Seven quantum particles joined as a network of 11 bonds: bounds from springs

Seven distinguishable particles of mass 1 move in the one-dimensional continuum at zero total momentum. They are bonded along 12, 15, 16, 17, 23, 27, 34, 36, 45, 46, 56, and H = Σpᵢ²/2mᵢ + Σ_bonds v(r), with ħ = 1. Bound the ground-state energy E for v = ln r and v = r^(3/2).

Bounds are rounded outwards (lower ones down, upper ones up), and the constants in their formulas in the safe direction. Percentages come from the printed numbers.

If the kinetic energy is at least Σap², with each p conjugate to its bond, then E is at least the sum of the lowest levels e(a) of ap² + v. The naive split divides each particle's 1/2m equally among its bonds. Any springs kr²/2 on the bonds give a split that wastes nothing: if their ground state has ⟨r²⟩ = (1/2)D on a bond, then a = kD²/2 and p = Σₗ⟨rₗ·r⟩pₗ/⟨r²⟩ (optimized Hall–Post). In the tables D, a and e are rounded down in turn, and sums count each bond of a row. For k = 1 the normal modes' z = ω² solve z⁶ − 22z⁵ + 195z⁴ − 886z³ + 2158z² − 2638z + 1239 = 0, and are 1.22, 2.46, 3.48, 4.32, 4.85, 5.67, so Σω = ΣD ≈ 11.20.
bonds | naive a | D | a
12 | 1/8 + 1/6 = 7/24 | 0.987746 | 0.487821
15 | 1/8 + 1/6 = 7/24 | 1.010842 | 0.510900
16 | 1/8 + 1/8 = 1/4 | 0.960066 | 0.460863
17 | 1/8 + 1/4 = 3/8 | 1.079011 | 0.582132
23 | 1/6 + 1/6 = 1/3 | 1.088065 | 0.591942
27 | 1/6 + 1/4 = 5/12 | 1.103468 | 0.608820
34 | 1/6 + 1/6 = 1/3 | 1.035299 | 0.535922
36 | 1/6 + 1/8 = 7/24 | 0.985137 | 0.485247
45 | 1/6 + 1/6 = 1/3 | 1.029468 | 0.529902
46 | 1/6 + 1/8 = 7/24 | 0.960070 | 0.460867
56 | 1/6 + 1/8 = 7/24 | 0.960685 | 0.461457

For v = ln r, scaling gives e(a) ≥ −0.529838 + (ln a)/2. The best springs obey k ∝ 1/D, solved by iteration (0.06 s) and rounded.
bond | naive e | e at k = 1 | tuned k | D | a | e
12 | −1.1460 | −0.88875 | 0.93 | 1.04435 | 0.50716 | −0.86931
15 | −1.1460 | −0.86563 | 0.94 | 1.03872 | 0.50710 | −0.86937
16 | −1.2230 | −0.91717 | 1 | 0.97580 | 0.47609 | −0.90092
17 | −1.0203 | −0.80037 | 0.83 | 1.17452 | 0.57249 | −0.80872
23 | −1.0792 | −0.79202 | 0.83 | 1.17076 | 0.56883 | −0.81193
27 | −0.9676 | −0.77796 | 0.8 | 1.21534 | 0.59082 | −0.79296
34 | −1.0792 | −0.84173 | 0.9 | 1.08008 | 0.52495 | −0.85207
36 | −1.1460 | −0.89139 | 0.96 | 1.01444 | 0.49396 | −0.88249
45 | −1.0792 | −0.84737 | 0.92 | 1.06115 | 0.51797 | −0.85876
46 | −1.1460 | −0.91717 | 1 | 0.97508 | 0.47539 | −0.90165
56 | −1.1460 | −0.91653 | 1 | 0.97221 | 0.47259 | −0.90461
Summing over bonds gives E ≥ −12.1785 (naive), −9.45609 (k = 1) and −9.45279 (tuned k). Parabolas α + 4.22 kr²/2 that touch v lie above it, so envelope theory gives Σα + (1/2)Σω ≤ −12.9391 + 5.3560 × √4.22, and E ≤ −1.9364. A Gaussian with variances sD has ⟨H⟩ ≤ 1.3390/s + 5.5 ln s − 6.6531, so E ≤ −8.9236 at s = 0.243. Write it as exp(−ρ²/4s). Any function of this hyperradius ρ sees at most −0.89267∇² + 11 ln ρ − 15.540 in 6 dimensions, the operator that reproduces those terms, so E ≤ −9.0647.
Thus −9.45279 ≤ E ≤ −9.0647. Relative to ⟨T⟩ = 5.5, the three splits fall short by 57%, 7.1% and 7.1%, and the envelope misses by 130%. Tuning the springs closes under 1% of the gap left at k = 1.

For v = r^(3/2), scaling gives e(a) ≥ 1.00118 a^(3/7). The best springs obey k ∝ 1/D^(1/4), solved by iteration (0.06 s) and rounded.
bond | naive e | e at k = 1 | tuned k | D | a | e
12 | 0.5904 | 0.736053 | 0.99 | 0.996769 | 0.491806 | 0.738624
15 | 0.5904 | 0.750780 | 0.99 | 1.015647 | 0.510611 | 0.750598
16 | 0.5526 | 0.718337 | 1 | 0.962758 | 0.463451 | 0.720063
17 | 0.6575 | 0.793975 | 0.97 | 1.094445 | 0.580937 | 0.793276
23 | 0.6252 | 0.799682 | 0.97 | 1.101632 | 0.588592 | 0.797739
27 | 0.6879 | 0.809375 | 0.96 | 1.122456 | 0.604755 | 0.807055
34 | 0.6252 | 0.766324 | 0.98 | 1.043918 | 0.533984 | 0.765135
36 | 0.5904 | 0.734386 | 0.99 | 0.990944 | 0.486075 | 0.734923
45 | 0.6252 | 0.762623 | 0.98 | 1.036583 | 0.526507 | 0.760525
46 | 0.5904 | 0.718340 | 1 | 0.963335 | 0.464007 | 0.720433
56 | 0.5904 | 0.718734 | 1 | 0.963120 | 0.463800 | 0.720296
Summing over bonds gives E ≥ 6.7256 (naive), 8.308609 (k = 1) and 8.308667 (tuned k). Parabolas α + 1.96 kr²/2 that touch v lie above it, so envelope theory gives Σα + (1/2)Σω ≤ 1.2930 + 5.5546 × √1.96, and E ≤ 9.0695. A Gaussian with variances sD has ⟨H⟩ ≤ 1.38865/s + 9.64528 s^(3/4), so E ≤ 8.3208 at s = 0.389. Functions of its hyperradius see at most −0.925767∇² + 2.59333 ρ^(3/2) in 6 dimensions, so E ≤ 8.3167.
Thus 8.308667 ≤ E ≤ 8.3167. Relative to the best upper bound, the three splits fall short by 19%, 0.097% and 0.097%, and the envelope misses by 9.1%. Tuning the springs closes under 1% of the gap left at k = 1.